Weighted clusters for the spin-1/2 Heisenberg model on a bond-depleted square lattice, J = (1, 1, 1, 1)

Spins 1/2 sit on an infinite square lattice with 1/4 of its bonds removed. Its 2D cell has six sites (A1, A2, B1, B2, C1, C2), and B2(−1,0) is B2 shifted by (−1,0) cells. Each cell's nine bonds form four symmetry classes:
class 1, J₁ = 1: B1–B2, B1–B2(−1,0) (making chains)
class 2, J₂ = 1: A1–C2, A1–C2(−1,0), A2–C1, A2–C1(1,0) (making chains)
class 3, J₃ = 1: A1–B1, A2–B2(0,1) (making dimers)
class 4, J₄ = 1: A1–A2 (making dimers)
H = Σ J Sᵢ·Sⱼ counts each bond once, with ħ = 1. Bound the ground-state energy per site, e.

Bounds are rounded outwards (lower ones down, upper ones up). Unless stated otherwise, gaps and percentages come from the printed numbers.

Let c₁, c₂, c₃, c₄ be the means of ⟨S·S⟩ over each class. Then e = (1/3)c₁ + (2/3)c₂ + (1/3)c₃ + (1/6)c₄. Adding angular momenta shows 2c₂ + c₄ ≥ −5/4 on a three-arm star (A1, A2, C2, C2(−1,0)), 2c₂ + c₃ ≥ −5/4 on a three-arm star (A1, B1, C2, C2(−1,0)) and 2c₁ + c₃ ≥ −5/4 on a three-arm star (B1, A1, B2, B2(−1,0)). Multiplying by 1/6, 1/6 and 1/6 and summing gives e ≥ −0.6250.

Any state bounds e from above. These repeat a unit along the given cell vectors, perhaps with commuting or disjoint gates on top, so that interval arithmetic can evaluate them on the infinite lattice.
optimized unit | repeated by | e ≤
six unentangled spins | (1,0) (0,1) | −0.375 + 10⁻⁶
six spins with 9 commuting gates exp(−iθSᶻSᶻ), one a bond, in local axes | (1,0) (0,1) | −0.5111
one 14-site and one 10-site cluster | (3,−1) (1,1) | −0.4915
one 16-site and one 8-site cluster joined by six 4-site gates | (3,1) (1,−1) | −0.5263

For Anderson's cluster bound, spread one cell's total couplings, 2 for c₁, 4 for c₂, 2 for c₃ and 1 for c₄, over the matching terms in a cluster, to make an operator W. Averaged over its symmetry copies, ⟨W⟩ = 6e in the ground state, so e ≥ λ/6 for its lowest eigenvalue λ. The weights can be tuned, and other terms added with weights that cancel over equivalent places, since neither changes that average. These are six of 46 clusters tried with tuned weights, each the best trade-off of bound and simplicity in its size range, except IV, picked as a weaker contrast:
I, A1 with its four neighbours and two further sites: A1, A2, B1, C2, C2(−1,0), B2, B2(−1,0)
II, A1 with its four neighbours and four further sites: A1, A2, B1, C2, C2(−1,0), B2, B2(−1,0), B1(1,0), B1(−1,0)
III, B1 with its three neighbours and seven further sites: B1, A1, A2, B2, B2(−1,0), A2(0,−1), A2(−1,−1), C2, C2(−1,0), B1(1,0), B1(−1,0)
IV, a hexagon with four of its eight neighbours and two further sites: A1, A2, C1, A2(−1,0), A1(−1,0), C2(−1,0), B1, B1(−1,0), B2(0,1), B2(−1,1), B1(0,1), B2(−1,0)
V, A1 with its four neighbours and eight further sites: A1, A2, B1, C2, C2(−1,0), B2, B2(−1,0), A1(1,0), A1(−1,0), B1(1,0), B1(−1,0), A2(0,−1), A2(−1,−1)
VI, a class-4 bond with its six neighbours and eight further sites: A1, A2, B1, B2(0,1), C1, C2, C1(1,0), C2(−1,0), A1(1,0), A1(−1,0), A2(1,0), A2(−1,0), B2, B1(0,1), B2(−1,0), B1(1,1)

The table has certified lower bounds on e, with the number of free weights in brackets. The gap is from a row's best bound to the best trial state's energy, relative to that energy's magnitude, 0.5263.
cluster | sites | bonds by class | equal weights | tuned weights | added pair terms | added four-site terms | gap | seconds
I | 7 | 2+2+1+1 | −0.5899 | none free | none free | none free | 12% | <0.1
II | 9 | 4+2+1+1 | −0.5941 | −0.5762 (1) | −0.5736 (3) | −0.5736 (4) | 9.0% | 0.1
III | 11 | 4+2+3+1 | −0.6076 | −0.5714 (2) | −0.5677 (7) | −0.5674 (30) | 7.8% | 1
IV | 12 | 4+4+4+2 | −0.6421 | none free | none free | none free | 22% | 0.1
V | 13 | 4+4+5+1 | −0.6236 | −0.5652 (4) | −0.5598 (14) | not run | 6.4% | 2
VI | 16 | 4+8+2+3 | −0.6123 | −0.5651 (2) | −0.5624 (5) | not run | 6.9% | 19
On V, tuned weights close 60% of the gap from −0.6236 and added pair terms 5.5%. The 11 sites of III beat the 12 of IV by 0.0747.

Number the sites of V from 1 to 13. Each row's terms share its weight evenly.
for | terms | equal weight | mean in a ground state of that W | tuned weight
c₁ | 3–6, 3–7 | 1 | −0.358 | 1.5
c₁ | 6–10, 7–11 | 1 | −0.452 | 0.5
c₂ | 1–4, 1–5 | 2 | −0.261 | 3.5
c₂ | 4–8, 5–9 | 2 | −0.636 | 0.5
c₃ | 1–3 | 0.4 | −0.175 | 1.6
c₃ | 6–12, 7–13 | 0.8 | −0.396 | 0.3
c₃ | 8–10, 9–11 | 0.8 | −0.228 | 0.1
c₄ | 1–2 | 1 | −0.571 | 1
Equal weights let c₂ be −0.636 on 4–8 but −0.261 on the equivalent 1–4. Tuning gives these two terms the weights 0.25 and 1.8, and both means become −0.422 in a mixture of the tuned W's lowest states. For total Sᶻ = 1/2, 3/2, 5/2, 7/2, 9/2, W's lowest levels are −3.3916, −3.3916, −3.2749, −3.0699, −2.6266, and no other sector goes below the least of them. With these rounded weights, interval Cholesky factorization proves W ≥ −3.3916, so e ≥ −0.5653. The table's −0.5652 comes from a separate certificate, with the weights tuned to seven decimals.

That optimum still tells apart operators that the lattice makes equivalent. Added terms equalize the sets (a), (b) and (c) in turn, each the best of up to four tried, using six of the ten further free weights.
set | added terms | mean just before its turn | weight
(a) | S·S on 1–6, 1–7 | 0.170 | −0.23
(a) | S·S on 3–12, 3–13 | 0.175 | −0.16
(a) | S·S on 6–8, 7–9 | 0.200 | 0.1
(a) | S·S on 10–12, 11–13 | 0.238 | 0.29
(b) | S·S on 1–10, 1–11 | −0.152 | 0.48
(b) | S·S on 3–8, 3–9 | −0.193 | −0.46
(b) | S·S on 6–13, 7–12 | −0.178 | −0.02
(c) | S·S on 3–4, 3–5 | 0.184 | −0.43
(c) | S·S on 4–10, 5–11 | 0.194 | 0.43
The eight earlier weights are now 1.39, 0.61, 3.55, 0.45, 1.47, 0.46, 0.07, 1. With this rounding, W ≥ −3.3601, so e ≥ −0.5601, a gain of 0.0052. With unrounded weights, the three steps bring 73%, 19% and 8% of the gain. The table's −0.5598 comes from a separate certificate, with all 14 free weights tuned to seven decimals.

The best lower bound is the table's entry for V with added pair terms, whose certificate isn't printed. So −0.5598 ≤ e ≤ −0.5263, which is 0.1513 to 0.1848 below the unentangled state's −0.375. Quantum Monte Carlo on 960 sites at temperature 1/40 gives an uncertified −0.5323 ± 0.0001, 82% of the way from the lower bound to the upper.
uncertified mean | optimum of cluster V | best trial state | difference × coefficient in e
c₁ | −0.4094 | −0.3801 | 0.0098
c₂ | −0.4202 | −0.3824 | 0.0252
c₃ | −0.2856 | −0.3064 | −0.0069
c₄ | −0.2878 | −0.2551 | 0.0055
The last column adds up to 0.0336, which differs from cluster V's gap of 0.0335 owing to rounding.

Retuning cluster V, without added terms, at other values of J₃ gives these bounds, beside its uncertified means:
J₃ | e ≥ | c₁ | c₂ | c₃ | c₄
0.25 | −0.5161 | −0.46 | −0.45 | −0.09 | −0.31
0.5 | −0.5267 | −0.45 | −0.45 | −0.16 | −0.31
0.75 | −0.5433 | −0.43 | −0.43 | −0.23 | −0.31
1.25 | −0.5919 | −0.39 | −0.41 | −0.35 | −0.28
1.5 | −0.6228 | −0.36 | −0.39 | −0.40 | −0.27
2 | −0.6959 | −0.30 | −0.35 | −0.48 | −0.24
Used as a trial state at another J₃, the original ground state has energy e + ((1/3)c₃)(J₃ − 1), which can't be below that row's bound. Since e ≤ −0.5263, J₃ = 2 gives c₃ ≥ (−0.6959 + 0.5263)/(1/3) ≥ −0.509 and J₃ = 0.25 gives c₃ ≤ (−0.5161 + 0.5263)/(−0.25) ≤ −0.040.